The 3dδ level of SH¹⁶⁺ at R = 0.6 bohr

An electron in ℝ³ has H = −½Δ − 16/r_A − 1/r_B in atomic units, with A and B fixed 0.6 apart. In ξ = (r_A+r_B)/0.6 and η = (r_B−r_A)/0.6, 3dδ has axial angular momentum m = 2, no node in ξ and no node in η. We enclose the 3dδ eigenvalue E.

Bounds are rounded outwards (lower ones down, upper ones up). Gaps and percentages come from the printed numbers, unless stated otherwise.

At R = 0 the level is the 3d state of charge 17, at −289/18. At large R, 3dδ becomes A's n = 3 parabolic state with n₁ = 0, n₂ = 0, at −128/9.

With E = −(50/9)p², 2r_Ar_B(H−E) splits into
X = −∂(ξ²−1)∂ + 4/(ξ²−1) + p²(ξ²−1) − 10.2ξ on ξ > 1 and Y = −∂(1−η²)∂ + 4/(1−η²) + p²(1−η²) − 9η on |η| < 1.
Let α be X's lowest eigenvalue, and β Y's lowest. Both grow with p, and they cancel at the p of 3dδ. So any p and λ with α ≥ λ ≥ −β prove E ≥ −(50/9)p², and the reverse inequalities prove the reverse.

For a lower bound take p = 1.68 and λ = −6.3, and put ν = 10.2/2p = 85/28 and x = 3.36(ξ−1). Expand in Laguerre functions, f = x e^(−x/2) Σ cₖLₖ⁽²⁾(x), whose squared norms go as the binomials C(k+2,2). X is the diagonal 6.72(k+3/2) − ν(ν−1) − 10.2, plus D†D with D = x d/dx + x/2 − 57/28, minus 6.72/(x+6.72). D†D is a sum of squares that link neighbouring k. The last term is −1 plus more squares, since f²x/(x+6.72) is the minimum of (f−d)² + xd²/6.72 over a second series d with coefficients dₖ. Dropping the squares that reach k ≥ 2 can only lower X + 6.3. It leaves a diagonal tail ≥ 12.4 and this form, exact in the proof and rounded here:
−0.9998c₀² + 17.16c₁² + (1.036c₀ + 3c₁)² + (c₀ − d₀)² + 3(c₁ − d₁)² + 0.4464(d₀ − d₁)².
Gaussian elimination, here and below on the exact form, gives the pivots 1.45 (d₀), 0.381 (c₀), 3.06 (d₁), 3.78 (c₁). Each negative one counts an eigenvalue under λ, and with no negative pivot, α ≥ −6.3.

On series Σ (2l+1)uₗPₗ⁽²⁾(η) of associated Legendre functions, Y − 6.3 has the form Σ C(l+2,4)[(2l+1)(l²+l−15.3)uₗ² + 9(l+3)(uₗ−uₗ₊₁)² + 2.8224(l+3)(l+4)(uₗ−uₗ₊₂)²/(2l+3)]. Dropping the squares that reach l ≥ 6 leaves a tail ≥ 26.7 and this symmetric 4×4 band matrix:
l | diagonal | to l+1 | to l+2 | pivot
2 | 10.60 | −45 | −12.10 | 10.6
3 | 265.4 | −270 | −65.86 | 74.2
4 | 1862 | −945 | – | 457
5 | 6670 | – | – | 3299
With no negative pivot, β ≥ 6.3 and E ≥ −(50/9)(1.68)² ≥ −15.68.

For an upper bound keep every square, but set the coefficients with k ≥ 2 or l ≥ 6 to zero, which can only raise α and β. At p = 1.66, λ = −6.4 and ν = 255/83, X + 6.4 gives
−1.207c₀² + 16.30c₁² + (1.072c₀ + 3c₁)² + 3(0.07229c₁)² + (c₀ − d₀)² + 3(c₁ − d₁)² + 0.4518(d₀ − d₁)² + 1.807d₁²,
which is about −1.1 at (d₀, c₀, d₁, c₁) = (4, 6, 0, −1), so α < −6.4. Y − 6.4 gives Σ C(l+2,4)[(2l+1)(l²+l−15.4)uₗ² + 9(l+3)(uₗ−uₗ₊₁)² + 2.7556(l+3)(l+4)(uₗ−uₗ₊₂)²/(2l+3)], which is about −4367 at (u₂, u₃, u₄, u₅) = (200, 42, 7, 1). So β < 6.4 and E < −15.30.

Keeping N Laguerre and L Legendre terms, and tuning p, gives these bounds on E. The spreads are the distances between the two bounds on α, and on β, at the true p.
N | L | α spread | β spread | lower | upper | gap/(−E) | time
0 | 0 | – | – | −39.4 | none | – | 6 ms
2 | 2 | 0.0002 | 5 | −24.7 | −15.0 | 63% | 7 ms
2 | 4 | 0.0002 | 0.06 | −15.537 | −15.457 | 0.52% | 9 ms
2 | 6 | 0.0002 | 8×10⁻⁵ | −15.45995 | −15.45965 | 0.0019% | 7 ms
3 | 8 | 3×10⁻⁶ | 2×10⁻⁸ | −15.4597094 | −15.4597062 | 2.1×10⁻⁵% | 7 ms
4 | 8 | 1×10⁻⁷ | 2×10⁻⁸ | −15.45970723 | −15.45970706 | 1.1×10⁻⁶% | 9 ms
The first row, with no squares, solves 6p + 5.1/p − 26.01/p² = 14.2. With long cuts but one whole group of squares omitted, the bound is −26.2 without 9(1−η) (69% too low), −19.0 without p²(1−η²) (23% too low), −16.32 without D†D (5.6% too low) and −15.87 without the differences of the dₖ (2.7% too low).

Uncertified, the eigenfunctions of X and Y for 3dδ have ⟨ξ⟩ = 2.113, ⟨ξ²⟩ = 4.843, ⟨η⟩ = 0.386 and ⟨η²⟩ = 0.247. So ⟨1/r_A⟩ = (10/3)(2.113 + 0.386)/(4.843 − 0.247) = 1.81, ⟨1/r_B⟩ = (10/3)(2.113 − 0.386)/(4.843 − 0.247) = 1.25. Their unrounded values give ⟨−½Δ⟩ = 14.8 and, by the virial theorem, dE/dR = 1.1.

Going through the united atom's n = 3 shell, cuts that reach a gap of 0.01% before rounding give:
level | ξ, η nodes | p | N | L | E
3sσ | 2, 0 | 1.6 | 4 | 7 | [−15.070, −15.069]
3pσ | 1, 1 | 1.7 | 3 | 8 | [−15.525, −15.523]
3pπ | 1, 0 | 1.7 | 4 | 6 | [−15.238, −15.236]
3dσ | 0, 2 | 1.7 | 3 | 8 | [−16.947, −16.946]
3dπ | 0, 1 | 1.7 | 3 | 7 | [−15.859, −15.858]
3dδ | 0, 0 | 1.7 | 2 | 6 | [−15.460, −15.459]
This proves 3dσ < 3dπ < 3pσ < 3dδ < 3pπ < 3sσ.